LiH₄⁶⁺ as a centred tetrahedron: a lower bound from the local energy, built term by term

An electron moves around these fixed nuclei, with positions (x, y, z) in bohr:
  1: charge 3 at (0, 0, 0)
  2: charge 1 at (0.82, 0, 0.58)
  3: charge 1 at (0, 0.82, −0.58)
  4: charge 1 at (0, −0.82, −0.58)
  5: charge 1 at (−0.82, 0, 0.58)
E is the ground-state energy. In atomic units, without the constant repulsion between the nuclei, H = −∇²/2 + V, where V is the sum over the nuclei of −(charge)/(distance from the nucleus). Write Δ for ∇².
A variational calculation with many Gaussians gives E ≈ −8.464 (computed). The task is to prove a lower bound without a basis set.

Terms that are alike share a coefficient, and are written as sums:
  Σ is over all the nuclei
  Σ_A is over nucleus 1
  Σ_B is over nuclei 2, 3, 4 and 5
  Σ_K is over the pairs (1, 2), (1, 3), (1, 4) and (1, 5), 1.0 apart
Inside a sum, a is the electron's distance from the first nucleus and b from the second. So |∇a| = 1 and Δa = 2/a, and c = ∇a·∇b is the cosine of the angle between the directions to the two nuclei. Also r² = x² + y² + z².

The local energy of φ = exp(−S) is
  W = Hφ/φ = V + ΔS/2 − |∇S|²/2.
For any state ψ, integration by parts gives ⟨ψ|H − W|ψ⟩ = ∫|∇ψ − ψ∇φ/φ|²/2 ≥ 0, so E ≥ inf W (Barta's inequality). Here S must be finite inside the region. It may have cusps, but no kink across a surface, which would add a delta function to W. W is concave in the coefficients of S, so optimizing them is a convex problem with one constraint for each configuration, and only a few constraints are active. Adding a multiple of f to S changes W at the rate Δf/2 − ∇S·∇f. It can raise the best bound by at most its coefficient times the sum of these rates, weighted by the active constraints' Lagrange multipliers. Limits are for ε → 0⁺. Where W diverges, the constraint is that its leading coefficient is not negative, and the rates are those of that coefficient. The rates use the printed coefficients. Multipliers and optimized values are only computed. The multipliers add up to 1, apart from those where W diverges, and negligible ones are left out. “Proved” means that W ≥ the bound was verified for all configurations by interval arithmetic on boxes, with 1/r as a coordinate far away, and with each pole bounded through its coefficient. Proved bounds are rounded down, and the gaps and their percentages come from the bounds and E as printed.

Start with S = α Σ_A(a) + β Σ_B(a), a product of orbitals on all the nuclei. W's poles at the nuclei must not be negative, so α ≥ 3 and β ≥ 1. But far away all the ∇a are parallel, so |∇S|² tends to at least 49, and the best bound is only −49/2. S needs each cusp only near its own nucleus.

Each new term comes from a scan of simple ones, with additive constants sized from the variational calculation. Every candidate in turn is added, with all the coefficients roughly optimized, and one is picked by how close its bound comes to the computed E, with a penalty for a long formula. The other candidates shown are sampled afterwards, favouring those that gain, but leaving out any that beat it or nearly tie. Pairs of the candidates shown are tried too, though some may be skipped. A pair is kept only if it looks clearly better than those tried that include the term picked and have no tiny coefficient. The search also tries dropping a term that it added earlier, or changing any additive constant in it. These tries are reported only when they are adopted.

Round 1. About 110 candidates are tried for a term γf, including these:
  f = ln(Σ(1/(2 + a)²)), for which, with m for the sum, ∇m = Σ((−2/(2 + a)³)∇a), Δm = Σ(6/(2 + a)⁴ − 4/(a(2 + a)³)) and Δf = Δm/m − |∇m|²/m².
  f = √(0.5 + r²), Δf = 3/√(0.5 + r²) − r²/((0.5 + r²)√(0.5 + r²)).
  f = 1/Σ(1/(2 + a)), for which, with m for the sum, ∇m = Σ((−1/(2 + a)²)∇a), Δm = Σ(2/(2 + a)³ − 2/(a(2 + a)²)) and Δf = 2|∇m|²/m³ − Δm/m².
  f = ln(30 Σ_A(exp(−1.5a)) + Σ_B(exp(−1.5a))).
  f = Σ_K(ln(0.5 + (a − b)²)), Δf = Σ_K(4(a − b)/(a(0.5 + (a − b)²)) − 4(a − b)/(b(0.5 + (a − b)²)) + 4(1 − c)/(0.5 + (a − b)²) + 8(a − b)²(c − 1)/(0.5 + (a − b)²)²).
  f = Σ_A(1/(0.05 + a²)), Δf = Σ_A(8a²/(0.05 + a²)³ − 6/(0.05 + a²)²).
  f = ln(Σ(1/(1 + a)²)), for which, with m for the sum, ∇m = Σ((−2/(1 + a)³)∇a), Δm = Σ(6/(1 + a)⁴ − 4/(a(1 + a)³)) and Δf = Δm/m − |∇m|²/m².
With all the coefficients optimized again:
  f | best γ | bound
  ln(Σ(1/(2 + a)²)) | −3.2 | −9.02
  √(0.5 + r²) | −4.1 | −9.79
  1/Σ(1/(2 + a)) | 17 | −8.96
  ln(30 Σ_A(exp(−1.5a)) + Σ_B(exp(−1.5a))) | −4.7 | −8.54
  Σ_K(ln(0.5 + (a − b)²)) | −0.30 | −9.52
  Σ_A(1/(0.05 + a²)) | no gain (meaning under about 1% of what is left to gain)
  ln(Σ(1/(1 + a)²)) | −1.1 | −9.12
Keep ln(30 Σ_A(exp(−1.5a)) + Σ_B(exp(−1.5a))), so that S = α Σ_A(a) + β Σ_B(a) + γ ln(30 Σ_A(exp(−1.5a)) + Σ_B(exp(−1.5a))).
With γ = −4.74, β = 0.11 and α = −3.905, E ≥ −8.546 is proved, which leaves a gap of 0.082 to the computed E.
At the optimum, the active constraints are:
  (1) (0, 0.34, 0.24), 0.42 from nucleus 1: multiplier 0.98
  (2) (0, 0.89, −0.63), 0.086 from nucleus 3: multiplier 0.02
  (3) (ε, 0, 0), on nucleus 1: εW → α − 1.46γ − 3 (to three digits), multiplier 0.72

Round 2. About 110 candidates are tried for a term δf, including these:
  f = ln(0.03 Σ_A(exp(−1.5a)) + Σ_B(exp(−1.5a))).
  f = Σ_B(1/(0.5 + a²)), Δf = Σ_B(8a²/(0.5 + a²)³ − 6/(0.5 + a²)²).
  f = Σ_K(ln(a + b)), Δf = Σ_K(2/(a(a + b)) + 2/(b(a + b)) − 2(1 + c)/(a + b)²).
  f = 1/Σ(a), for which, with m for the sum, ∇m = Σ((1)∇a), Δm = Σ(2/a) and Δf = 2|∇m|²/m³ − Δm/m².
  f = 1/Σ(1/(0.2 + a)), for which, with m for the sum, ∇m = Σ((−1/(0.2 + a)²)∇a), Δm = Σ(2/(0.2 + a)³ − 2/(a(0.2 + a)²)) and Δf = 2|∇m|²/m³ − Δm/m².
  f = Σ_B(1/(0.05 + a²)), Δf = Σ_B(8a²/(0.05 + a²)³ − 6/(0.05 + a²)²).
With all the coefficients optimized again:
  f | rates at (1), (2), (3) | weighted sum | best δ | bound
  ln(0.03 Σ_A(exp(−1.5a)) + Σ_B(exp(−1.5a))) | 0.58, −8.7, −0.049 | 0.36 | 0.11 | −8.505
  Σ_B(1/(0.5 + a²)) | 1.5, −6.4, 0 | 1.3 | 0.037 | −8.503
  Σ_K(ln(a + b)) | −3.7, −2.9, 4.0 | −0.80 | −0.048 | −8.508
  1/Σ(a) | 0.079, 0.12, −0.062 | 0.035 | 0.90 | −8.518
  1/Σ(1/(0.2 + a)) | −0.22, 2.4, 0.36 | 0.092 | 0.096 | −8.539
  Σ_B(1/(0.05 + a²)) | 6.5, −560, 0 | −4.8 | no gain
Keep Σ_B(1/(0.5 + a²)), so that S = α Σ_A(a) + β Σ_B(a) + γ ln(30 Σ_A(exp(−1.5a)) + Σ_B(exp(−1.5a))) + δ Σ_B(1/(0.5 + a²)).
With δ = 0.037, γ = −5.1, β = 0.14 and α = −4.429, E ≥ −8.504 is proved, which leaves a gap of 0.040.
At the optimum, the active constraints are:
  (1) (0.48, 0, 0.03), 0.48 from nucleus 1: multiplier 0.63
  (2) (0, 0.36, 0.25), 0.44 from nucleus 1: multiplier 0.35
  (3) (0.99, 0, 0.7), 0.21 from nucleus 2: multiplier 0.02
  (4) (ε, 0, 0), on nucleus 1: εW → α − 1.46γ − 3 (to three digits), multiplier 0.91

Round 3. About 100 candidates are tried for a term ηf, including these:
  f = Σ_K((a − b)⁴), Δf = Σ_K(8(a − b)³/a − 8(a − b)³/b + 24(1 − c)(a − b)²).
  f = Σ_A(a²/(0.5 + a)), Δf = Σ_A(6/(0.5 + a) − 6a/(0.5 + a)² + 2a²/(0.5 + a)³).
  f = Σ_K(a/(1 + b)), Δf = Σ_K(2/(a(1 + b)) − 2a/(b(1 + b)²) − 2c/(1 + b)² + 2a/(1 + b)³).
  f = ln(Σ(exp(−3a))), for which, with m for the sum, ∇m = Σ((−3 exp(−3a))∇a), Δm = Σ((9 − 6/a) exp(−3a)) and Δf = Δm/m − |∇m|²/m².
  f = ln(Σ(1/(0.3 + a²))), for which, with m for the sum, ∇m = Σ((−2a/(0.3 + a²)²)∇a), Δm = Σ(8a²/(0.3 + a²)³ − 6/(0.3 + a²)²) and Δf = Δm/m − |∇m|²/m².
  f = ln(2 Σ_A(exp(−6a)) + Σ_B(exp(−6a))).
With all the coefficients optimized again:
  f | rates at (1), (2), (3), (4) | weighted sum | best η | bound
  Σ_K((a − b)⁴) | 4.6, 4.5, −14, −16 | −10 | −0.0025 | −8.480
  Σ_A(a²/(0.5 + a)) | −0.41, −0.27, −2.5, 0 | −0.40 | −0.063 | −8.483
  Σ_K(a/(1 + b)) | −1.99, −1.67, −5.26, 2.00 | −0.12 | −0.087 | −8.495
  ln(Σ(exp(−3a))) | 2.3, 3.3, −2.8, −2.5 | 0.27 | 0.0065 | −8.502
  ln(Σ(1/(0.3 + a²))) | 0.63, 1.2, −1.3, 0 | 0.79 | 0.030 | −8.481
  ln(2 Σ_A(exp(−6a)) + Σ_B(exp(−6a))) | 9.3, 6.2, −7.1, −6.0 | 2.4 | 0.0043 | −8.498
Keep Σ_K((a − b)⁴), so that S = α Σ_A(a) + β Σ_B(a) + γ ln(30 Σ_A(exp(−1.5a)) + Σ_B(exp(−1.5a))) + δ Σ_B(1/(0.5 + a²)) + η Σ_K((a − b)⁴).
With η = −0.0025, δ = 0.053, γ = −5.45, β = 0.1796 and α = −4.978, E ≥ −8.4804 is proved, which leaves a gap of 0.016.
At the optimum, the active constraints are:
  (1) (0, 0.51, −0.03), 0.51 from nucleus 1: multiplier 0.51
  (2) (0, 0.31, 0.22), 0.38 from nucleus 1: multiplier 0.22
  (3) (0, 0.11, 0.07), 0.13 from nucleus 1: multiplier 0.19
  (4) (0, 1.07, −0.76), 0.31 from nucleus 3: multiplier 0.06
  (5) (0, 1.26, 0.89), 1.5 from nuclei 1, 2, 3 and 5: multiplier 0.02

Round 4. About 90 candidates are tried for a term ζf, including these:
  f = √(0.5 + r²).
  f = Σ_B(1/(0.05 + a²)).
  f = Σ_K(a/(a + b)), Δf = Σ_K(2/(a(a + b)) − 2(2 + c)/(a + b)² − 2a/(b(a + b)²) + 4a(1 + c)/(a + b)³).
  f = ln(Σ(exp(−4a))), for which, with m for the sum, ∇m = Σ((−4 exp(−4a))∇a), Δm = Σ((16 − 8/a) exp(−4a)) and Δf = Δm/m − |∇m|²/m².
  f = ln(Σ(1/(2 + a)²)).
  f = Σ_K(ln(a + b)).
  f = Σ_B(a²/(1 + a)), Δf = Σ_B(6/(1 + a) − 6a/(1 + a)² + 2a²/(1 + a)³).
The rates are left out, because not all their weighted sums are reliable.
With all the coefficients optimized again:
  f | best ζ | bound
  √(0.5 + r²) | 0.027 | −8.4794
  Σ_B(1/(0.05 + a²)) | 0.0012 | −8.4744
  Σ_K(a/(a + b)) | −0.012 | −8.4794
  ln(Σ(exp(−4a))) | 0.0023 | −8.4791
  ln(Σ(1/(2 + a)²)) | 0.18 | −8.4778
  Σ_K(ln(a + b)) | −0.029 | −8.4757
  Σ_B(a²/(1 + a)) | 0.16 | −8.4736
Keep Σ_B(a²/(1 + a)), so that S = α Σ_A(a) + β Σ_B(a) + γ ln(30 Σ_A(exp(−1.5a)) + Σ_B(exp(−1.5a))) + δ Σ_B(1/(0.5 + a²)) + η Σ_K((a − b)⁴) + ζ Σ_B(a²/(1 + a)).
With ζ = 0.16, η = −0.0028, δ = 0.023, γ = −5.19, β = 0.035 and α = −4.6026, E ≥ −8.4739 is proved, which leaves a gap of 0.0099.

So far, S = −4.6026 Σ_A(a) + 0.035 Σ_B(a) − 5.19 ln(30 Σ_A(exp(−1.5a)) + Σ_B(exp(−1.5a))) + 0.023 Σ_B(1/(0.5 + a²)) − 0.0028 Σ_K((a − b)⁴) + 0.16 Σ_B(a²/(1 + a))
gives E ≥ −8.4739. The gap is 0.12% of the binding energy, −E.

The search went further. Those steps are left out, as each gained little or was not proved, but they did lead to a better bound. The best one proved is E ≥ −8.4727, which leaves a gap of 0.0087, and comes from
  S = −4.5256 Σ_A(a) + 0.055 Σ_B(a) − 5.15 ln(30 Σ_A(exp(−1.5a)) + Σ_B(exp(−1.5a))) + 0.021 Σ_B(1/(0.5 + a²)) − 0.0035 Σ_K((a − b)⁴) + 0.13 Σ_B(a²/(1 + a)) + 0.007 Σ_K(1/(a + b)).